Moment hierarchy for a compass-type model on the octahedral lattice, K = (1, 1)

Spins 1/2 with Pauli matrices σ = (X, Y, Z) sit on the infinite octahedral lattice (corner-sharing octahedra, as the anions of a cubic perovskite). Its 3D cell has three sites (A1 to A3), and A2(−1,0,1) is A2 shifted by (−1,0,1) cells. Each cell's twelve bonds form two symmetry classes:
class 1, K₁ = 1: x-bonds A1–A2, A1–A2(−1,0,1), A1–A3, A1–A3(−1,1,0), A2–A3(0,1,0), A2–A3(0,0,−1) (making a connected net)
class 2, K₂ = 1: y-bonds A1–A2(−1,0,0), A1–A2(0,0,1), A1–A3(−1,0,0), A1–A3(0,1,0), A2–A3, A2–A3(0,1,−1) (making sheets)
H = Σ K σᵞᵢσᵞⱼ counts each bond once. Here γ is the bond's own axis. Bound the ground-state energy per site, e.

Bounds and proved ranges are rounded outwards (lower ends down, upper ends up). Gaps and percentages come from the printed numbers.

Let k₁, k₂ be the means of ⟨σᵞσᵞ⟩ over each class. Then e = 2k₁ + 2k₂. Squares give a first bound. Products are symmetrized, so that anticommuting strings cancel, and a string outside H is bounded by ±1.
Call A1 site 0 and A2, A3, A2(−1,0,1), A3(−1,1,0), A2(−1,0,0), A2(0,0,1), A3(−1,0,0), A3(0,1,0) sites 1 to 8, with T₁ = X₀X₁+X₀X₂+X₀X₃+X₀X₄ and T₂ = Y₀Y₅+Y₀Y₆+Y₀Y₇+Y₀Y₈. For V = 4.95 + T₁ + 0.92 T₂,
  0 ≤ V² = 24.5025 + 9.9 T₁ + 9.108 T₂ + T₁² + 1.84 T₁T₂ + 0.8464 T₂².
On average T₁ = 4k₁, T₂ = 4k₂, T₁² ≤ 16, T₁T₂ = 0 and T₂² ≤ 12 + 4k₂, so 39.6 k₁ + 39.8176 k₂ ≥ −50.6593.
Multiplying by 0.05023 gives e ≥ −2.54462 + R, with the remainder R = 0.0109 k₁ − 0.00004 k₂ (rounded away from zero). Since k₁ ≥ −1 and k₂ ≤ 1, R ≥ −0.01094. So e ≥ −2.5556.

Any state bounds e from above. These repeat a unit along the given cell vectors, perhaps with commuting or disjoint gates on top, so that interval arithmetic can evaluate them on the infinite lattice.
optimized unit | repeated by | e ≤
six unentangled spins | (1,1,0) (1,0,1) (0,1,1) | −2 + 10⁻⁶
six spins with 24 commuting gates exp(−iθSᶻSᶻ), one a bond, in local axes | (1,1,0) (1,0,1) (0,1,1) | −2.1094
one 12-site cluster | (1,1,−2) (1,0,1) (0,1,1) | −2.0662
one 12-site cluster joined by three 4-site gates | (2,−1,−1) (1,0,1) (0,1,−1) | −2.0930

The matrix ⟨P†Q⟩ over any list of operators is positive semidefinite in every state. A ground state averaged over symmetries keeps its energy, so entries can be equated under translations and 12 point operations, and many vanish or coincide by spin symmetries and time reversal. Optimizing over the remaining entries, or moments, is a semidefinite program, whose dual certificate is verified in interval arithmetic. The list is centred on A1, with 1 included, and reach is the sum of an operator's sites' distances from the centre, in bonds. For example, with A1, A2, A2(−1,0,0), A3 as sites 0 to 3, the matrix's real part includes
P \ Q | X₀ | X₁ | X₃ | iZ₀Y₂
X₀ | 1 | k₁ | k₁ | k₂
X₁ | k₁ | 1 | ⟨X₁X₃⟩ | 0
X₃ | k₁ | ⟨X₁X₃⟩ | 1 | 0
iZ₀Y₂ | k₂ | 0 | 0 | 1

rung | operators added (how many) | moments | e ≥ | relative gap to −2.1094 | uncertified k₁, k₂ | seconds
1 | X, Y, Z to reach 1 (27); H's own bond strings to reach 1 (8) | 15 | −2.3293 | 10% | −0.89, −0.27 | <0.1
2 | X, Y, Z to reach 2 (117); H's own bond strings to reach 2 (16) | 89 | −2.2735 | 7.8% | −0.91, −0.23 | <0.1
3 | other Pauli strings on bonds to reach 2 (128) | 202 | −2.1404 | 1.5% | −0.93, −0.14 | 0.1
4 | products of spins two steps apart to reach 2 (450) | 1267 | −2.1282 | 0.89% | −0.93, −0.13 | 1
5 | three-spin products to reach 2 (756) | 1267 | −2.1181 | 0.41% | −0.94, −0.12 | 1
6 | H's own bond strings to reach 4 (96); other Pauli strings on bonds to reach 4 (768) | 5579 | −2.1152 | 0.27% | −0.95, −0.11 | 54
Three-spin products live on connected triples.

Starting from rung 5's −2.1181, each group of operators is either dropped or extended by one shell, and the extensions' gains were used to choose rung 6:
operators | e ≥ if dropped | next reach (how many) | moments | e ≥ if extended
X, Y, Z | −2.1181 | not run | – | –
H's own bond strings | −2.1181 | 3 (56) | 1721 | −2.1170
other Pauli strings on bonds | −2.1191 | 3 (448) | 2570 | −2.1156
products of spins two steps apart | −2.1205 | not run | – | –
three-spin products | −2.1282 | not run | – | –
Dropping three-spin products costs most, 0.0101 or 116% of that rung's gap. Of the extensions that were run, that of other Pauli strings on bonds gains most, 0.0025 or 29% of that rung's gap. Adding other Pauli strings on bonds gained 0.1331 at first, but only 0.001 of that is lost by dropping them now.

Rung 6 raises the −2.5556 worked out above to −2.1152, with a separate certificate that isn't printed. So −2.1152 ≤ e ≤ −2.1094, which is 0.1094 to 0.1152 below the unentangled state's −2. Diagonalizing 12 sites with periods (1,1,1) (1,1,−1) (1,−1,1) gives an uncertified −1.1599, which the upper bound rules out for the infinite lattice. Minimizing and maximizing a mean under rung 5 and e ≤ −2.1094 bounds it too.
symmetry-averaged mean | rung 6, uncertified | best trial state | proved range
k₁ | −0.945 | −0.953 | −0.970 to −0.905
k₂ | −0.112 | −0.102 | −0.150 to −0.085

At other values of K₂, rung 5 and a state with commuting gates, its repeating unit and angles chosen afresh for each row, give these bounds, beside the rung's uncertified means:
K₂ | e ≥ | e ≤ | relative gap | k₁ | k₂
0.25 | −2.0077 | −2.0075 | 0.010% | −1.00 | −0.03
0.5 | −2.0300 | −2.0292 | 0.039% | −0.99 | −0.06
0.75 | −2.0668 | −2.0637 | 0.15% | −0.97 | −0.09
1.25 | −2.1842 | −2.1652 | 0.88% | −0.91 | −0.15
1.5 | −2.2654 | −2.2299 | 1.6% | −0.87 | −0.18
2 | −2.4725 | −2.3817 | 3.8% | −0.77 | −0.23